Bounds on the addition energy of a 2×6 ladder in the Hubbard model

The 12 sites have one orbital each, and the 16 bonds are 1–2–3–4–5–6, 7–8–9–10–11–12, 1–7, 2–8, 3–9, 4–10, 5–11 and 6–12. The Hamiltonian is H = −t Σ hᵢⱼ + U Σ nᵢ↑nᵢ↓, where hᵢⱼ = Σσ (c†ᵢσ cⱼσ + h.c.) hops along a bond. Here t = 1 and U = 12, so energies are in units of t.

E(N) is the lowest energy of this finite lattice model with N electrons and any spin. We bound Δ = E(7) + E(5) − 2E(6).

Bounds are rounded outwards (lower ones down, upper ones up). Differences and percentages come from the printed numbers.

The one-electron levels are ±2.802, ±2.247, ±1.445, ±0.802, ±0.555 and ±0.247, so six free electrons close a shell below a gap of 0.643. Site by site, the frontier orbitals are (0.37, 0.16, −0.30, −0.30, 0.16, 0.37, 0.37, 0.16, −0.30, −0.30, 0.16, 0.37) at −1.445 and (0.16, 0.30, 0.37, 0.37, 0.30, 0.16, −0.16, −0.30, −0.37, −0.37, −0.30, −0.16) at −0.802.

energy | N = 5 | N = 6 | N = 7 | second difference
free electrons | −11.543 | −12.988 | −13.790 | 0.643
least interaction energy | 0 | 0 | 0 | 0
best determinant found (upper bounds) | −7.850 | −8.097 | −7.850 | 0.494
Lanczos vector (upper bounds) | −9.582 | −10.121 | −9.748 | 0.912

The Lanczos vectors have spins 1/2, 0 and 1/2. To prove Δ > 0, lower bounds on E(5) and E(7) must add up to more than 2×(−10.121) = −20.242. For each N we minimize ⟨H⟩ over moments for which ⟨A†B⟩ is a positive semidefinite matrix and ⟨A†(Σnᵢ − N)⟩ = 0, averaging over the four permutations of the sites that preserve H, and verify the dual solution in interval arithmetic. For N = 5 and 7 every multiplet has a member with total Sᶻ = ½, so that is fixed too. Rung 0 draws A and B from 1, cᵢσ, nᵢ, nᵢ↑nᵢ↓, cᵢ↑cᵢ↓ and the spins Sᵢ, and each later rung adds a family, all together with adjoints, spin-rotated images and i ↔ j.

rung | added | most moments | seconds | E(5) ≥ | E(6) ≥ | E(7) ≥ | Δ ≥ | Δ ≤
0 | – | 255 | 0.6 | −11.543 | −12.988 | −13.790 | −5.091 | 6.646
1 | nᵢ↓cᵢ↑ on the 12 sites | 363 | 0.8 | −10.532 | −11.343 | −11.615 | −1.905 | 3.356
2 | Sᶻᵢcⱼ↑ + S⁻ᵢcⱼ↓ on the 16 bonds | 950 | 4.2 | −10.022 | −10.653 | −10.686 | −0.466 | 1.976
3 | Sᶻᵢcₖ↑ + S⁻ᵢcₖ↓ on the 18 pairs i, k two bonds apart | 2145 | 26 | −9.873 | −10.469 | −10.457 | −0.088 | 1.608
4 | Sᶻᵢ(nⱼ↓ − ½)cⱼ↑ + S⁻ᵢ(nⱼ↑ − ½)cⱼ↓ on the 16 bonds | 3499 | 49 | −9.789 | −10.365 | −10.328 | 0.125 | 1.400
5 | c†ᵢσ cⱼσ′ and cᵢσ cⱼσ′ on the 16 bonds | 4295 | 89 | −9.770 | −10.351 | −10.273 | 0.199 | 1.372

Rung 4 is the first to prove Δ > 0. By the last, six electrons are favoured over both 5 and 7 for every chemical potential between −10.121 + 9.770 = −0.351 and −10.273 + 10.121 = −0.152. The last brackets on the three energies are 0.188, 0.230 and 0.525 wide, which makes that on Δ 1.173 wide, or 129% of the trial states' |Δ|.

Rung 3 gives these bounds when it is told less about the sector.

rung 3 with | E(5) ≥ | E(6) ≥ | E(7) ≥ | Δ ≥ | Δ ≤
no condition on Sᶻ | −9.920 | −10.469 | −10.479 | −0.157 | 1.608
only ⟨Σnᵢ⟩ = N | −9.922 | −10.470 | −10.480 | −0.160 | 1.610

These are some of the last rung's uncertified moments, with the symmetry-averaged trial states' in brackets.

moment | N = 5 | N = 6 | N = 7
⟨n₁⟩ | 0.408 (0.410) | 0.497 (0.503) | 0.576 (0.564)
⟨n₂⟩ | 0.430 (0.438) | 0.500 (0.497) | 0.572 (0.569)
⟨n₃⟩ | 0.412 (0.403) | 0.503 (0.500) | 0.602 (0.617)
Σ⟨nᵢ↑nᵢ↓⟩ | 0.037 (0.045) | 0.054 (0.064) | 0.072 (0.086)

Around other electron numbers, rung 3 gives:

N | E(N) ≥ | E(N) ≤ | Δ ≥ | trial Δ | Δ ≤
2 | −5.312 | −5.272 | – | – | –
3 | −7.298 | −7.186 | 0.156 | 0.355 | 0.579
4 | −8.904 | −8.745 | 0.319 | 0.722 | 1.040
5 | −9.873 | −9.582 | −0.209 | 0.298 | 0.880
6 | −10.469 | −10.121 | −0.088 | 0.912 | 1.608
7 | −10.457 | −9.748 | −1.032 | 0.211 | 1.629
8 | −10.059 | −9.164 | −1.291 | 0.534 | 2.324
9 | −9.162 | −8.046 | −1.854 | 0.118 | 2.350
10 | −7.887 | −6.810 | – | – | –